# Decoupling the two spins with squares of Cholesky vectors: the out-of-plane π electrons of ethynol with its C1–C2 bond stretched to 1.35 Å

Ethynol (C₂H₂O, SMILES C#CO, with its heavy atoms numbered from the left), with its C1–C2 bond stretched from 1.20 to 1.35 Å. We keep 4 electrons in 3 localized RHF/cc-pVDZ orbitals, and freeze the other 18. Filled in the mean field: 1 = p(O), 2 = π(C1–C2). Empty: 3 = π*(C1–C2). The exchange integrals (pq|pq) listed below are rounded up, to keep the repulsion positive.

H = Σ h_pq E_pq + ½ Σ (pq|rs) (E_pq E_rs − δ_qr E_ps), where E_pq = a†_p↑ a_q↑ + a†_p↓ a_q↓. It is defined by these rounded integrals, in millihartree, with h_pq = h_qp and (pq|rs) = (qp|rs) = (rs|pq). Any others are zero.
h11 = −1841, h22 = −1346, h33 = −1132, h12 = −101, h13 = −55, h23 = 138
(11|11) = 738, (11|22) = 258, (11|33) = 335, (22|22) = 460, (22|33) = 457, (33|33) = 495
(12|12) = 8, (13|13) = 43, (23|23) = 131
(11|12) = 14, (11|13) = 112, (11|23) = −76, (22|12) = −3, (22|13) = −43, (22|23) = 12, (33|12) = 7, (33|13) = −34, (33|23) = −29
(12|13) = −2, (12|23) = −28, (13|23) = −5

Proved bounds are rounded outwards, and the gaps between them come from the printed numbers. Means, estimates and other approximate numbers below are rounded one at a time, so a list of them can miss its exact total in the last digit, and one that shows as zero may just be small. The bounds and gains that are used to compare choices come from unrounded coefficients, so a proof with rounded ones can differ from them. Choices that are combined are tuned again together, so their gains do not simply add.

The aim is to bound the lowest energy E of 4 electrons from below. Every level has a state with two electrons of each spin. One spin then has 3 states, against 9 for both together. So the plan is to pay for the repulsion between opposite spins with squares, and to solve what is left for each spin exactly.

## A trial state

H is small enough to diagonalize numerically, so we use the ground state and its energy to choose a short trial state, allowing up to seven configurations and 26 determinants in all. For an upper bound, mix these configurations, where |↑↓2⟩ means a†_1↑ a†_2↓ a†_3↑ a†_3↓ acting on the vacuum, and so on:
φ1 = |220⟩
φ2 = |202⟩
φ3 = |022⟩
φ4 = |↑↓2⟩ − |↓↑2⟩
The determinant |220⟩ has the energy −2·1841 − 2·1346 + 738 + 460 + 4·258 − 2·8 = −4160. By the Slater–Condon rules, the lower triangle of ⟨φi|H + 4160|φj⟩ is
φ1: 0
φ2: 131, 701
φ3: 43, 8, 1725
φ4: 10, −136, −170, 1760
Take ψ = 50 φ1 − 9 φ2 − φ3 − φ4. Then ⟨ψ|H + 4160|ψ⟩ = −65578 and ⟨ψ|ψ⟩ = 2584, so E ≤ −4160 − 65578/2584 ≤ −4185.3.

## The repulsion between the spins

For one spin, let δn1 be the occupation of orbital 1 less its value in φ1, let T12 = a†_1 a_2 + a†_2 a_1, and so on, and let X_pq be δn_p for p = q and T_pq for p < q. Then
H = −1714 + H↑ + H↓ + C, with C = Σ (pq|rs) X_pq↑ X_rs↓.
Here H↑ has all the terms that act only on up electrons, along with the mean field of the down electrons in φ1, and likewise H↓. Eliminate δn3, since the δn add up to zero, and factorize C by Cholesky's method, each time taking the largest remaining diagonal element among the T that excite φ1. With the vectors rounded, and their weights lowered to keep the rest positive,
C = 130 L1↑ L1↓ + 42 L2↑ L2↓ + C′
L1 = T23 − 0.36 δn1 + 0.31 δn2 − 0.21 T12 − 0.04 T13
L2 = T13 + 3.37 δn1 − 0.17 δn2 − 0.07 T12
Exact elimination shows that the matrix of C′ is positive too, so C′ is a sum of more such terms.

## The plain squares

The square (L↑ + L↓)² shows that L↑ L↓ ≥ −½ L↑² − ½ L↓². Using this for every term cancels the repulsion within each spin too, and leaves each spin the one-electron operator
F = −1310 − 243.5 δn1 − 209.5 δn2 + 117.5 δn3 − 82 T12 + 58 T13 + 19.5 T23
Its lowest eigenvalue, rounded down and checked in exact arithmetic, gives Onsager's bound, E ≥ −1714 − 2·1319.3 = −4352.6, which is about 167.3 below the upper bound. In φ1, each T_ia from a filled to an empty orbital has ⟨T_ia²⟩ = 1, so these squares have the mean Σ (ia|ia) = 43 + 131 = 174.

## Squares that nearly vanish

Let A be the anti-Hermitian partner of L, with a†_i a_a − a†_a a_i in place of each such T_ia, and no other terms. Then L + A annihilates φ1. For any w > 0 and any y,
w |L↑ + y A↑ + L↓/4w|² = ½ L↑ L↓ + w |L↑ + y A↑|² + L↓²/16w,
where |B|² = B†B, and the same square with the spins exchanged pays for the other half. The plain square has w = ¼ and y = 0. With y near 1, a larger w lowers φ1 less, but lowers the state that L excites more. Suppose that L has the weight K, and that the state excited by its first T lies Δ above φ1 in F. If nothing else mattered, the best values would be w = √(Δ² + K²)/4K and y = Δ/√(Δ² + K²), and would raise the bound by K + Δ − √(Δ² + K²).

That estimate takes each vector alone, and ignores all other states and terms. The last column is what each really adds to those above it, with every w and y tuned (computed, not proved).

| vector | K | Δ | estimated w | estimated gain | computed gain |
| --- | --- | --- | --- | --- | --- |
| L1 | 130 | 327 | 0.7 | 105.1 | 86.0 |
| L2 | 42 | 361 | 2.2 | 39.6 | 61.4 |

Treat L1 and L2, and keep the plain squares for the rest. Each spin is then left with the matrix F − Σ K (w |L + y A|² + L²/16w − ½ L²). Rounding can spoil the best w and y, so for a proof we tune them three times, with different safety margins, and keep the best rounded set.
Tuning gives (w, y) = (0.53, 0.91) for L1 and (w, y) = (0.52, 1.02) for L2. With one spin's occupations written in a row, the diagonal elements of its matrix are then about
110: −1245, 101: −1188, 011: −1093
Its lowest eigenvector has a weight of about 1.00 on the mean field, and its lowest eigenvalue is at least −1245.7. So E ≥ −1714 − 2·1245.7 = −4205.4.

The lower bound is at most 20.1 below the upper bound. Evaluating each nonnegative part in ψ shows where that slack lies.

| part | slack |
| --- | --- |
| the squares for L1 | 3.5 |
| the squares for L2 | 9.1 |
| the plain squares for the rest of C | 3.3 |
| each spin's matrix, above its lowest eigenvalue | 4.1 |
| rounding of the total and of the rows above | 0.1 |

We also tried measuring each X in the squares from a new centre, found by a numerical search. A proof with the new centres raises the bound by only about 1.4, so keep the simpler one.

## Result

So −4205.4 ≤ E ≤ −4185.3 is proved for this Hamiltonian. The window is 20.1 millihartree wide, against the 25.3 by which the upper bound lies below the mean-field determinant. Diagonalizing in floating point gives E ≈ −4185.7, which isn't part of the proof.

# The same method for the out-of-plane π electrons of ethynol with its C1–C2 bond stretched to 1.75 Å

Ethynol (C₂H₂O, SMILES C#CO, with its heavy atoms numbered from the left), with its C1–C2 bond stretched from 1.20 to 1.75 Å. We keep 4 electrons in 3 localized RHF/cc-pVDZ orbitals, and freeze the other 18. Filled in the mean field: 1 = p(O), 2 = π(C1–C2). Empty: 3 = π*(C1–C2). The exchange integrals (pq|pq) listed below are rounded up, to keep the repulsion positive.

H = Σ h_pq E_pq + ½ Σ (pq|rs) (E_pq E_rs − δ_qr E_ps), where E_pq = a†_p↑ a_q↑ + a†_p↓ a_q↓. It is defined by these rounded integrals, in millihartree, with h_pq = h_qp and (pq|rs) = (qp|rs) = (rs|pq). Any others are zero.
h11 = −1737, h22 = −1186, h33 = −1155, h12 = −34, h13 = −60, h23 = 58
(11|11) = 710, (11|22) = 204, (11|33) = 391, (22|22) = 463, (22|33) = 349, (33|33) = 514
(12|12) = 6, (13|13) = 67, (23|23) = 85
(11|12) = −7, (11|13) = 120, (11|23) = −72, (22|12) = −6, (22|13) = −38, (22|23) = 72, (33|12) = 20, (33|13) = −42, (33|23) = −73
(12|13) = −13, (12|23) = −16, (13|23) = 8

The aim is to bound the lowest energy E of 4 electrons from below. Every level has a state with two electrons of each spin. One spin then has 3 states, against 9 for both together.

## A trial state

H is small enough to diagonalize numerically, so we use the ground state and its energy to choose a short trial state, allowing up to seven configurations and 26 determinants in all. For an upper bound, mix these configurations, where |2↑↓⟩ means a†_1↑ a†_1↓ a†_2↑ a†_3↓ acting on the vacuum, and so on:
φ1 = |220⟩
φ2 = |202⟩
φ3 = |022⟩
φ4 = |2↑↓⟩ − |2↓↑⟩
The determinant |220⟩ has the energy −2·1737 − 2·1186 + 710 + 463 + 4·204 − 2·6 = −3869. By the Slater–Condon rules, the lower triangle of ⟨φi|H + 3869|φj⟩ is
φ1: 0
φ2: 85, 739
φ3: 67, 6, 1390
φ4: −2, −292, 26, 630
Take ψ = 50 φ1 − 7 φ2 − 2 φ3 − 3 φ4. Then ⟨ψ|H + 3869|ψ⟩ = −36643 and ⟨ψ|ψ⟩ = 2571, so E ≤ −3869 − 36643/2571 ≤ −3883.2.

## The repulsion between the spins

For one spin, let δn1 be the occupation of orbital 1 less its value in φ1, let T12 = a†_1 a_2 + a†_2 a_1, and so on, and let X_pq be δn_p for p = q and T_pq for p < q. Then
H = −1581 + H↑ + H↓ + C, with C = Σ (pq|rs) X_pq↑ X_rs↓.
Eliminate δn3, since the δn add up to zero, and factorize C by Cholesky's method, each time taking the largest remaining diagonal element among the T that excite φ1. With the vectors rounded, and their weights lowered to keep the rest positive,
C = 84 L1↑ L1↓ + 65 L2↑ L2↓ + C′
L1 = T23 + 0.01 δn1 + 1.71 δn2 − 0.19 T12 + 0.09 T13
L2 = T13 + 2.44 δn1 − 0.13 δn2 − 0.17 T12 + 0.01 T23
Exact elimination shows that the matrix of C′ is positive too, so C′ is a sum of more such terms.

## The plain squares

The square (L↑ + L↓)² shows that L↑ L↓ ≥ −½ L↑² − ½ L↓². Using this for every term cancels the repulsion within each spin too, and leaves each spin the one-electron operator
F = −1220 − 300.5 δn1 − 129 δn2 − 8 δn3 − 57.5 T12 + 73 T13 + 65 T23
Its lowest eigenvalue, rounded down and checked in exact arithmetic, gives Onsager's bound, E ≥ −1581 − 2·1255 = −4091, which is about 207.8 below the upper bound. In φ1, each T_ia from a filled to an empty orbital has ⟨T_ia²⟩ = 1, so these squares have the mean Σ (ia|ia) = 67 + 85 = 152.

## Squares that nearly vanish

The last column is what each really adds to those above it, with every w and y tuned (computed, not proved).

| vector | K | Δ | estimated w | estimated gain | computed gain |
| --- | --- | --- | --- | --- | --- |
| L1 | 84 | 121 | 0.4 | 57.7 | 78.3 |
| L2 | 65 | 292.5 | 1.2 | 57.9 | 29.5 |

Treat L1 and L2, and keep the plain squares for the rest.
Tuning gives (w, y) = (0.28, 0.92) for L1 and (w, y) = (0.65, 0.66) for L2. With one spin's occupations written in a row, the diagonal elements of its matrix are then about
110: −1175, 101: −1164, 011: −1114
Its lowest eigenvector has a weight of about 0.41 on the mean field, and its lowest eigenvalue is at least −1201.9. So E ≥ −1581 − 2·1201.9 = −3984.8.

The lower bound is at most 101.6 below the upper bound.

| part | slack |
| --- | --- |
| the squares for L1 | 32.3 |
| the squares for L2 | 18.1 |
| the plain squares for the rest of C | 3.5 |
| each spin's matrix, above its lowest eigenvalue | 47.6 |
| rounding of the total and of the rows above | 0.1 |

## Recentring

Each spin can now move away from the mean field without paying for the repulsion between the two spins' displacements. To make it pay, measure each X from a new centre x. Then
C = Σ (pq|rs) [(X↑ − x)_pq (X↓ − x)_rs + x_pq (X↑ + X↓ − x)_rs].
Treat the first term as before, with the same A, and give each spin its own linear term and half of the constant. The best centres are the means of the X in the lowest state, or mixture of states, that results.

In the present eigenvector, the largest means are about 0.59 for δn3, −0.81 for T13 and 0.56 for T23. A numerical search leads to the centres −0.02 for δn1, −0.08 for δn2, 0.1 for δn3, 0.08 for T12 and −0.03 for T13.
Tuning gives (w, y) = (0.38, 0.87) for L1 and (w, y) = (0.54, 0.99) for L2. With one spin's occupations written in a row, the diagonal elements of its matrix are then about
110: −1170, 101: −1147, 011: −1073
Its lowest eigenvector has a weight of about 0.96 on the mean field, and its lowest eigenvalue is at least −1170.1. So E ≥ −1581 − 2·1170.1 = −3921.2.

The lower bound is at most 38.0 below the upper bound.

| part | slack |
| --- | --- |
| the squares for L1 | 20.5 |
| the squares for L2 | 12.4 |
| the plain squares for the rest of C | 3.7 |
| each spin's matrix, above its lowest eigenvalue | 1.3 |
| rounding of the total and of the rows above | 0.1 |

## Result

So −3921.2 ≤ E ≤ −3883.2 is proved for this Hamiltonian. The window is 38.0 millihartree wide, against the 14.2 by which the upper bound lies below the mean-field determinant. Diagonalizing in floating point gives E ≈ −3883.5, which isn't part of the proof.

# The same method for one C–S π bond and four lone pairs of the molecule CC(O)=S

The molecule C₂H₄OS (SMILES CC(O)=S, with its heavy atoms numbered from the left). Its heavy atoms lie in the xy plane. Bond lengths in Å: C2–S 1.63. We keep 10 electrons in 6 localized RHF/6-31G orbitals, and freeze the other 30. Filled in the mean field: 1 = sp(O), 2 = s(S), 3 = pz(O), 4 = πz(C2–S), 5 = p(S). Empty: 6 = πz*(C2–S). The exchange integrals (pq|pq) listed below are rounded up, to keep the repulsion positive.

H = Σ h_pq E_pq + ½ Σ (pq|rs) (E_pq E_rs − δ_qr E_ps), where E_pq = a†_p↑ a_q↑ + a†_p↓ a_q↓. It is defined by these rounded integrals, in units of 10 millihartree, with h_pq = h_qp and (pq|rs) = (qp|rs) = (rs|pq). Any others are zero.
h11 = −408, h22 = −352, h33 = −384, h44 = −317, h55 = −317, h66 = −299, h12 = −2, h15 = −1, h25 = 4, h34 = −1, h36 = 20, h46 = 3
(11|11) = 90, (11|22) = 16, (11|33) = 68, (11|44) = 21, (11|55) = 19, (11|66) = 33, (22|22) = 55, (22|33) = 18, (22|44) = 40, (22|55) = 45, (22|66) = 30, (33|33) = 71, (33|44) = 24, (33|55) = 21, (33|66) = 36, (44|44) = 40, (44|55) = 38, (44|66) = 37, (55|55) = 46, (55|66) = 31, (66|66) = 48
(12|12) = 1, (13|13) = 8, (14|14) = 1, (15|15) = 1, (16|16) = 2, (23|23) = 1, (24|24) = 7, (25|25) = 9, (26|26) = 4, (34|34) = 1, (36|36) = 7, (45|45) = 2, (46|46) = 10, (56|56) = 1
(11|12) = 1, (11|15) = −2, (11|25) = −1, (11|34) = −1, (11|36) = −13, (11|46) = 6, (22|34) = −2, (22|36) = 3, (22|46) = −10, (33|12) = 1, (33|15) = −1, (33|25) = −1, (33|36) = −12, (33|46) = 7, (44|36) = 4, (44|46) = −3, (55|34) = −1, (55|36) = 3, (55|46) = −6, (66|34) = 2, (66|36) = 4, (66|46) = 8
(13|14) = −1, (13|16) = −3, (23|24) = −1, (23|26) = 1, (24|26) = −4, (34|36) = 1, (34|46) = 2, (36|46) = 1, (45|56) = −1

The aim is to bound the lowest energy E of 10 electrons from below. Every level has a state with five electrons of each spin. One spin then has 6 states, against 36 for both together.

## A trial state

H is small enough to diagonalize numerically, so we use the ground state and its energy to choose a short trial state, allowing up to seven configurations and 26 determinants in all. For an upper bound, mix these configurations, where |222↑2↓⟩ means a†_1↑ a†_1↓ a†_2↑ a†_2↓ a†_3↑ a†_3↓ a†_4↑ a†_5↑ a†_5↓ a†_6↓ acting on the vacuum, and so on:
φ1 = |222220⟩
φ2 = |222022⟩
φ3 = |222↑2↓⟩ − |222↓2↑⟩
φ4 = |22↑22↓⟩ − |22↓22↑⟩
φ5 = |220222⟩
φ6 = |202222⟩
The determinant |222220⟩ has the energy −2·408 − 2·352 − 2·384 − 2·317 − 2·317 + 90 + 55 + 71 + 40 + 46 + 4·16 + 4·68 + 4·21 + 4·19 + 4·18 + 4·40 + 4·45 + 4·24 + 4·21 + 4·38 − 2·1 − 2·8 − 2·1 − 2·1 − 2·1 − 2·7 − 2·9 − 2·1 − 2·2 = −2076. By the Slater–Condon rules, the lower triangle of ⟨φi|H + 2076|φj⟩ is
φ1: 0
φ2: 10, 66
φ3: −4, 18, 72
φ4: 4, −4, 14, 100
φ5: 7, 1, −2, 36, 133
φ6: 4, 7, 8, −2, 1, 167
Take ψ = 50 φ1 − 9 φ2 + 5 φ3 − 2 φ4 − 2 φ5 − φ6. Then ⟨ψ|H + 2076|ψ⟩ = −6993 and ⟨ψ|ψ⟩ = 2644, so E ≤ −2076 − 6993/2644 ≤ −2078.64.

## The repulsion between the spins

For one spin, let δn1 be the occupation of orbital 1 less its value in φ1, let T12 = a†_1 a_2 + a†_2 a_1, and so on, and let X_pq be δn_p for p = q and T_pq for p < q. Then
H = −922 + H↑ + H↓ + C, with C = Σ (pq|rs) X_pq↑ X_rs↓.
Eliminate δn6, since the δn add up to zero, and factorize C by Cholesky's method, each time taking the largest remaining diagonal element among the T that excite φ1. With the vectors rounded, and their weights lowered to keep the rest positive,
C = 9.9 L1↑ L1↓ + 6.8 L2↑ L2↓ + 3.9 L3↑ L3↓ + 1.9 L4↑ L4↓ + 0.9 L5↑ L5↓ + C′
L1 = T46 − 0.2 δn1 − 1.8 δn2 − 0.1 δn3 − 1.1 δn4 − 1.4 δn5 + 0.2 T34 + 0.1 T36
L2 = T36 − 2.43 δn1 + 0.11 δn2 − 2.3 δn3 + 0.16 δn4 + 0.06 δn5 + 0.12 T34
L3 = T26 + 0.25 T23 − T24
L4 = T16 − 1.5 T13
L5 = T56 − T45
Exact elimination shows that the matrix of C′ is positive too, so C′ is a sum of more such terms.

## The plain squares

The square (L↑ + L↓)² shows that L↑ L↓ ≥ −½ L↑² − ½ L↓². Using this for every term cancels the repulsion within each spin too, and leaves each spin the one-electron operator
F = −589 − 31.5 δn1 − 42.5 δn2 − 24 δn3 − 21.5 δn4 − 8.5 δn5 − δn6 + 1.5 T12 − 6 T15 − 8.5 T34 − 6 T36 − 9.5 T46
Its lowest eigenvalue, rounded down and checked in exact arithmetic, gives Onsager's bound, E ≥ −922 − 2·592.99 = −2107.98, which is about 29.34 below the upper bound. In φ1, each T_ia from a filled to an empty orbital has ⟨T_ia²⟩ = 1, so these squares have the mean Σ (ia|ia) = 2 + 4 + 7 + 10 + 1 = 24.

## Squares that nearly vanish

The last column is what each really adds to those above it, with every w and y tuned (computed, not proved).

| vector | K | Δ | estimated w | estimated gain | computed gain |
| --- | --- | --- | --- | --- | --- |
| L1 | 9.9 | 20.5 | 0.6 | 7.63 | 6.65 |
| L2 | 6.8 | 23 | 0.9 | 5.82 | 2.91 |
| L3 | 3.9 | 41.5 | 2.7 | 3.72 | 6.53 |
| L4 | 1.9 | 30.5 | 4.0 | 1.84 | 0.75 |
| L5 | 0.9 | 7.5 | 2.1 | 0.85 | 0.75 |

Treat L1, L2, L3, L4 and L5, and keep the plain squares for the rest.
Tuning gives (w, y) = (0.3, 0.88) for L1, (w, y) = (0.33, 0.64) for L2, (w, y) = (1.09, 1.59) for L3, (w, y) = (0.5, 0.82) for L4 and (w, y) = (0.32, 0.99) for L5. With one spin's occupations written in a row, the diagonal elements of its matrix are then about
111110: −583.1, 111101: −582.5, 111011: −578.8, 110111: −571.4, 101111: −577.2, 011111: −562.3
Its lowest eigenvector has a weight of about 0.04 on the mean field, and its lowest eigenvalue is at least −584.28. So E ≥ −922 − 2·584.28 = −2090.56.

The lower bound is at most 11.92 below the upper bound.

| part | slack |
| --- | --- |
| the squares for L1 | 2.86 |
| the squares for L2 | 2.10 |
| the squares for L3 | 2.72 |
| the squares for L4 | 0.44 |
| the squares for L5 | 0.43 |
| the plain squares for the rest of C | 0.93 |
| each spin's matrix, above its lowest eigenvalue | 2.44 |

## Recentring

Each spin can now move away from the mean field without paying for the repulsion between the two spins' displacements. To make it pay, measure each X from a new centre x.

In the present eigenvector, the largest means are about −0.63 for δn4, 0.96 for δn6 and 0.92 for T34. A numerical search leads to the centres −0.05 for δn3, −0.1 for δn4, 0.15 for δn6, 0.14 for T34, −0.04 for T36 and 0.07 for T46.
Tuning gives (w, y) = (0.39, 0.86) for L1, (w, y) = (0.37, 0.83) for L2, (w, y) = (0.68, 1.06) for L3, (w, y) = (0.68, 0.97) for L4 and (w, y) = (0.78, 1.05) for L5. With one spin's occupations written in a row, the diagonal elements of its matrix are then about
111110: −581.3, 111101: −579.1, 111011: −576.0, 110111: −571.5, 101111: −552.3, 011111: −561.6
Its lowest eigenvector has a weight of about 1.00 on the mean field, and its lowest eigenvalue is at least −581.33. So E ≥ −922 − 2·581.33 = −2084.66.

The lower bound is at most 6.02 below the upper bound.

| part | slack |
| --- | --- |
| the squares for L1 | 1.35 |
| the squares for L2 | 1.86 |
| the squares for L3 | 0.89 |
| the squares for L4 | 0.31 |
| the squares for L5 | 0.21 |
| the plain squares for the rest of C | 1.00 |
| each spin's matrix, above its lowest eigenvalue | 0.40 |

## Result

So −2084.66 ≤ E ≤ −2078.64 is proved for this Hamiltonian. The window is 6.02 wide (about 60 millihartree), against the 2.64 by which the upper bound lies below the mean-field determinant. Diagonalizing in floating point gives E ≈ −2078.67, which isn't part of the proof.

# The same method for two C–S π bonds and one lone pair of the cation [CH+]=S

The cation CHS⁺ (SMILES [CH+]=S). It lies along z. Bond lengths in Å: C–S 1.48. We keep 6 electrons in 6 localized RHF/def2-SVP orbitals, and freeze the other 16. Filled in the mean field: 1 = sp(S), 2 = πx(C–S), 3 = πy(C–S). Empty: 4 = πx*(C–S), 5 = πy*(C–S), 6 = outer dxy(S). Outer orbitals lie beyond the valence shells. The exchange integrals (pq|pq) listed below are rounded up, to keep the repulsion positive.

H = Σ h_pq E_pq + ½ Σ (pq|rs) (E_pq E_rs − δ_qr E_ps), where E_pq = a†_p↑ a_q↑ + a†_p↓ a_q↓. It is defined by these rounded integrals, in millihartree, with h_pq = h_qp and (pq|rs) = (qp|rs) = (rs|pq). Any others are zero.
h11 = −3075, h22 = −2716, h33 = −2716, h44 = −2349, h55 = −2349, h66 = −1999, h24 = 159, h35 = 159
(11|11) = 587, (11|22) = 387, (11|33) = 387, (11|44) = 354, (11|55) = 354, (11|66) = 503, (22|22) = 440, (22|33) = 402, (22|44) = 424, (22|55) = 393, (22|66) = 433, (33|33) = 440, (33|44) = 393, (33|55) = 424, (33|66) = 433, (44|44) = 466, (44|55) = 427, (44|66) = 385, (55|55) = 466, (55|66) = 385, (66|66) = 551
(12|12) = 46, (13|13) = 46, (14|14) = 46, (15|15) = 46, (16|16) = 47, (23|23) = 20, (24|24) = 120, (25|25) = 13, (26|26) = 56, (34|34) = 13, (35|35) = 120, (36|36) = 56, (45|45) = 20, (46|46) = 34, (56|56) = 34
(11|24) = −108, (11|35) = −108, (22|35) = 5, (33|24) = 5, (44|24) = 62, (44|35) = 54, (55|24) = 54, (55|35) = 62, (66|24) = −88, (66|35) = −88
(12|14) = −44, (12|36) = 40, (12|56) = −33, (13|15) = −44, (13|26) = 40, (13|46) = −33, (14|36) = −40, (14|56) = 30, (15|26) = −40, (15|46) = 30, (16|23) = 21, (16|25) = −16, (16|34) = −16, (16|45) = 15, (23|25) = −2, (23|34) = −2, (23|45) = 16, (24|35) = 95, (25|34) = 12, (25|45) = 4, (26|46) = −37, (34|45) = 4, (36|56) = −37

The aim is to bound the lowest energy E of 6 electrons from below. Every level has a state with three electrons of each spin. One spin then has 20 states, against 400 for both together.

## A trial state

H is small enough to diagonalize numerically, so we use the ground state and its energy to choose a short trial state, allowing up to seven configurations and 26 determinants in all. For an upper bound, mix these configurations, where |2↑↓↑↓0⟩ means a†_1↑ a†_1↓ a†_2↑ a†_3↓ a†_4↑ a†_5↓ acting on the vacuum, and so on:
φ1 = |222000⟩
φ2 = |220020⟩ + |202200⟩
φ3 = |2↑↑↓↓0⟩ + |2↑↓↑↓0⟩ − 2|2↑↓↓↑0⟩ − 2|2↓↑↑↓0⟩ + |2↓↑↓↑0⟩ + |2↓↓↑↑0⟩
φ4 = |↑2↑↓0↓⟩ + |↑2↓↑0↓⟩ − 2|↑2↓↓0↑⟩ − 2|↓2↑↑0↓⟩ + |↓2↑↓0↑⟩ + |↓2↓↑0↑⟩ + |↑↑20↓↓⟩ + |↑↓20↑↓⟩ − 2|↑↓20↓↑⟩ − 2|↓↑20↑↓⟩ + |↓↑20↓↑⟩ + |↓↓20↑↑⟩
φ5 = |200220⟩
φ6 = |220002⟩ + |202002⟩
φ7 = |022200⟩ + |022020⟩
The determinant |222000⟩ has the energy −2·3075 − 2·2716 − 2·2716 + 587 + 440 + 440 + 4·387 + 4·387 + 4·402 − 2·46 − 2·46 − 2·20 = −11067. By the Slater–Condon rules, the lower triangle of ⟨φi|H + 11067|φj⟩ is
φ1: 0
φ2: 240, 1212
φ3: −570, −948, 8772
φ4: 480, 0, 792, 34944
φ5: 0, 240, −570, 0, 1356
φ6: 112, 68, 0, 84, 0, 4158
φ7: 92, 92, 0, 84, 0, 0, 2882
Take ψ = 200 φ1 − 30 φ2 + 10 φ3 − 3 φ4 + 9 φ5 − 5 φ6 − 5 φ7. Then ⟨ψ|H + 11067|ψ⟩ = −3233548 and ⟨ψ|ψ⟩ = 43397, so E ≤ −11067 − 3233548/43397 ≤ −11141.5.

## The repulsion between the spins

For one spin, let δn1 be the occupation of orbital 1 less its value in φ1, let T12 = a†_1 a_2 + a†_2 a_1, and so on, and let X_pq be δn_p for p = q and T_pq for p < q. Then
H = −3819 + H↑ + H↓ + C, with C = Σ (pq|rs) X_pq↑ X_rs↓.
Eliminate δn6, since the δn add up to zero, and factorize C by Cholesky's method, each time taking the largest remaining diagonal element among the T that excite φ1. Stop at a limit of seven vectors. With the vectors rounded, and their weights lowered to keep the rest positive,
C = 119 L1↑ L1↓ + 55 L2↑ L2↓ + 55 L3↑ L3↓ + 46 L4↑ L4↓ + 45 L5↑ L5↓ + 18 L6↑ L6↓ + 18 L7↑ L7↓ + C′
L1 = T24 − 0.17 δn1 + 0.73 δn2 + 0.78 δn3 + 1.25 δn4 + 1.18 δn5 + 0.79 T35
L2 = T26 + 0.71 T13 − 0.71 T15 − 0.66 T46
L3 = T36 + 0.71 T12 − 0.71 T14 − 0.66 T56
L4 = T16 + 0.45 T23 − 0.34 T25 − 0.34 T34 + 0.32 T45
L5 = T35 − 0.09 δn1 + 0.53 δn2 + 0.32 δn3 + 0.54 δn4 + 0.85 δn5 + 0.02 T24
L6 = T14 − 0.89 T12 − 0.05 T36 + 0.23 T56
L7 = T15 − 0.89 T13 − 0.05 T26 + 0.23 T46
Exact elimination shows that the matrix of C′ is positive too, so C′ is a sum of more such terms.

## The plain squares

The square (L↑ + L↓)² shows that L↑ L↓ ≥ −½ L↑² − ½ L↓². Using this for every term cancels the repulsion within each spin too, and leaves each spin the one-electron operator
F = −3882.5 − 762 δn1 − 605.5 δn2 − 605.5 δn3 − 356.5 δn4 − 356.5 δn5 + 350 δn6 − 38.5 T24 − 38.5 T35
Its lowest eigenvalue, rounded down and checked in exact arithmetic, gives Onsager's bound, E ≥ −3819 − 2·3894.2 = −11607.4, which is about 465.9 below the upper bound. In φ1, each T_ia from a filled to an empty orbital has ⟨T_ia²⟩ = 1, so these squares have the mean Σ (ia|ia) = 46 + 46 + 47 + 120 + 13 + 56 + 13 + 120 + 56 = 517.

## Squares that nearly vanish

The last column is what each really adds to those above it, with every w and y tuned (computed, not proved).

| vector | K | Δ | estimated w | estimated gain | computed gain |
| --- | --- | --- | --- | --- | --- |
| L1 | 119 | 249 | 0.6 | 92.0 | 115.5 |
| L2 | 55 | 955.5 | 4.4 | 53.4 | 51.6 |
| L3 | 55 | 955.5 | 4.4 | 53.4 | 60.5 |
| L4 | 46 | 1112 | 6.0 | 45.0 | 53.0 |
| L5 | 45 | 249 | 1.4 | 41.0 | 23.0 |
| L6 | 18 | 405.5 | 5.6 | 17.6 | 21.6 |
| L7 | 18 | 405.5 | 5.6 | 17.6 | 21.8 |

Treat L1, L2, L3, L4, L5, L6 and L7, and keep the plain squares for the rest.
Tuning gives (w, y) = (0.33, 0.65) for L1, (w, y) = (0.83, 0.94) for L2, (w, y) = (0.82, 0.92) for L3, (w, y) = (1.49, 1.09) for L4, (w, y) = (0.37, 0.85) for L5, (w, y) = (1.06, 1.23) for L6 and (w, y) = (1.07, 1.27) for L7. With one spin's occupations written in a row, the lowest diagonal elements of its matrix are then about
111000: −3707, 110100: −3647, 101100: −3652, 110010: −3670, 101010: −3646, 100110: −3647, 010110: −3708, 001110: −3692
Its lowest eigenvector has a weight of about 0.79 on the mean field, and its lowest eigenvalue is at least −3720.7. So E ≥ −3819 − 2·3720.7 = −11260.4.

The lower bound is at most 118.9 below the upper bound.

| part | slack |
| --- | --- |
| the squares for L1 | 20.9 |
| the squares for L2 | 8.8 |
| the squares for L3 | 9.1 |
| the squares for L4 | 4.8 |
| the squares for L5 | 8.2 |
| the squares for L6 | 4.9 |
| the squares for L7 | 5.6 |
| the plain squares for the rest of C | 24.9 |
| each spin's matrix, above its lowest eigenvalue | 31.7 |

## Recentring

Each spin can now move away from the mean field without paying for the repulsion between the two spins' displacements. To make it pay, measure each X from a new centre x.

In the present eigenvector, the largest means are about 0.12 for δn5, 0.47 for T24 and 0.52 for T35. A numerical search leads to the centres −0.01 for δn1, −0.07 for δn2, −0.09 for δn3, 0.07 for δn4, 0.09 for δn5, 0.01 for δn6, 0.01 for T24 and −0.01 for T35.
Tuning gives (w, y) = (0.43, 0.6) for L1, (w, y) = (1, 0.95) for L2, (w, y) = (1.04, 0.95) for L3, (w, y) = (1.18, 1.1) for L4, (w, y) = (0.43, 0.82) for L5, (w, y) = (0.89, 1.03) for L6 and (w, y) = (0.84, 1.03) for L7. With one spin's occupations written in a row, the lowest diagonal elements of its matrix are then about
111000: −3701, 110100: −3625, 101100: −3657, 110010: −3673, 101010: −3628, 100110: −3658, 010110: −3687, 001110: −3671
Its lowest eigenvector has a weight of about 0.94 on the mean field, and its lowest eigenvalue is at least −3703.1. So E ≥ −3819 − 2·3703.1 = −11225.2.

The lower bound is at most 83.7 below the upper bound.

| part | slack |
| --- | --- |
| the squares for L1 | 17.6 |
| the squares for L2 | 7.7 |
| the squares for L3 | 7.5 |
| the squares for L4 | 5.6 |
| the squares for L5 | 7.1 |
| the squares for L6 | 3.0 |
| the squares for L7 | 3.1 |
| the plain squares for the rest of C | 25.0 |
| each spin's matrix, above its lowest eigenvalue | 7.2 |
| rounding of the total and of the rows above | −0.1 |

## Result

So −11225.2 ≤ E ≤ −11141.5 is proved for this Hamiltonian. The window is 83.7 millihartree wide, against the 74.5 by which the upper bound lies below the mean-field determinant. Diagonalizing in floating point gives E ≈ −11147.0, which isn't part of the proof.